Bound states of a waveguide junction with four leads

· · · ↑ · ·
· · · A B →
← C · D E ·
· F G H I J
· · · K · ↓

A to K are unit squares. Each arrow continues its row or column to infinity. With hard walls, bound the eigenvalues λₙ of −∇² below the continuum.

Bounds are rounded outwards (lower ones down, upper ones up). Gaps and binding energies come from the printed numbers.

The leads are 1 wide, so the continuum's edge is π² = 9.869604. Hersch's method gives each shared border its own number p, and adds p∫ψ² over that border to the energy on one side and −p∫ψ² on the other, which changes nothing in total. Each piece then separates into intervals with these Robin coefficients at their ends (∞ at walls), and λ₁ is at least the lowest piece's level. The table gives each interval's two coefficients and its ground state, with rounded constants and coordinates measured within the piece, and adds up the exact levels, each rounded down.

piece | x ends: ground state | y ends: ground state | level ≥
A | (∞, 0.12): sin(1.64x) | (−0.61, 2.63): sin(0.497(1−y) + 0.19) | 2.70 + 0.24 = 2.94
B | (−0.12, 2.63): sin(1.07(1−x) + 0.39) | (−0.31, ∞): sin(1.34(1−y)) | 1.14 + 1.80 = 2.94
C | (2.63, ∞): sin(2.40(1−x)) | (−1.8, ∞): sinh(1.68(1−y)) | 5.76 − 2.82 = 2.94
D | (∞, −0.07): sin(1.52x) | (0.1, 0.61): cos(0.786y − 0.13) | 2.32 + 0.61 = 2.93
E | (0.07, ∞): sin(1.61(1−x)) | (0.06, 0.31): cos(0.587y − 0.10) | 2.60 + 0.34 = 2.94
F | (∞, −1.61): sinh(1.44x) | (∞, 1.8): sin(2.25y) | −2.07 + 5.04 = 2.97
G | (1.61, −2.62): cosh(2.63x + 0.71) | (∞, ∞): sin(πy) | −6.90 + 9.86 = 2.96
H | (2.62, 0.31): sin(1.33x + 0.47) | (2.65, −0.1): sin(1.09y + 0.39) | 1.76 + 1.18 = 2.94
I | (−0.31, 1.8): sin(0.783(1−x) + 0.41) | (∞, −0.06): sin(1.53y) | 0.61 + 2.34 = 2.95
J | (−1.8, ∞): sinh(1.68(1−x)) | (2.63, ∞): sin(2.40(1−y)) | −2.82 + 5.76 = 2.94
K | (∞, ∞): sin(πx) | (∞, −2.65): sinh(2.62y) | 9.86 − 6.88 = 2.98

The leads at A, B, C and J, with p = −2.63, have π² − 2.63² ≥ 2.95. So λ₁ ≥ 2.93.

Cutting off a lead 1.5 widths down with a Robin wall of coefficient κ leaves a tail that costs at least its threshold minus κ². So λₙ is at least the smaller of that and the cut region's n-th level, which finite elements bound by Lehmann–Goerisch. The same functions, with tails that decay at the rate κ, give upper bounds. Binding is the edge minus the upper bound.

n | κ | lower | upper | binding/edge | gap/binding
1 | 2.586 | 3.17631 | 3.17634 | 67.8% | 0.00045%
2 | 2.07 | 5.58236 | 5.58242 | 43.4% | 0.0014%
3 | 1.308 | 8.15758 | 8.15773 | 17.3% | 0.0088%
4 | 1.11 | 8.63557 | 8.63621 | 12.5% | 0.052%
5 | 0.7351 | 9.32869 | 9.32893 | 5.48% | 0.044%
6 | 0.4535 | 9.66353 | 9.66384 | 2.08% | 0.15%

Neumann cuts at the arrows' tails leave level 7 at or above 10.94, so exactly six levels lie below the edge. The maps give the trial probabilities in percent (uncertified), with the sign of ψ, or ± where both signs matter.

n = 1, with under 1% in the leads:
 ·  ·  9 10  ·
<1  · 26 27  ·
<1  1 15 12 <1
 ·  · <1  ·  ·

n = 2, with 2% in the leads:
  ·   · −19 −20   ·
 <1   ·  ±7  ±7   ·
 <1  +2 +26 +14  +1
  ·   ·  +2   ·   ·

n = 3, with 5% in the leads:
  ·   ·  +4  <1   ·
 +6   ·  ±2  −9   ·
 +8 +12 +21 −18 −12
  ·   ·  +3   ·   ·

n = 4, with 14% in the leads:
  ·   ·  −1  <1   ·
+33   ·  −1  +2   ·
+29  +4  −4  +5  +6
  ·   ·  −1   ·   ·

n = 5, with 26% in the leads:
  ·   · +11  +6   ·
 −1   · −10  −9   ·
 <1  +2  +8  +6 +18
  ·   ·  +3   ·   ·

n = 6, with 49% in the leads:
  ·   · −12 +23   ·
 <1   ·  −7  +4   ·
 <1  +1  +2  <1  −1
  ·   ·  +1   ·   ·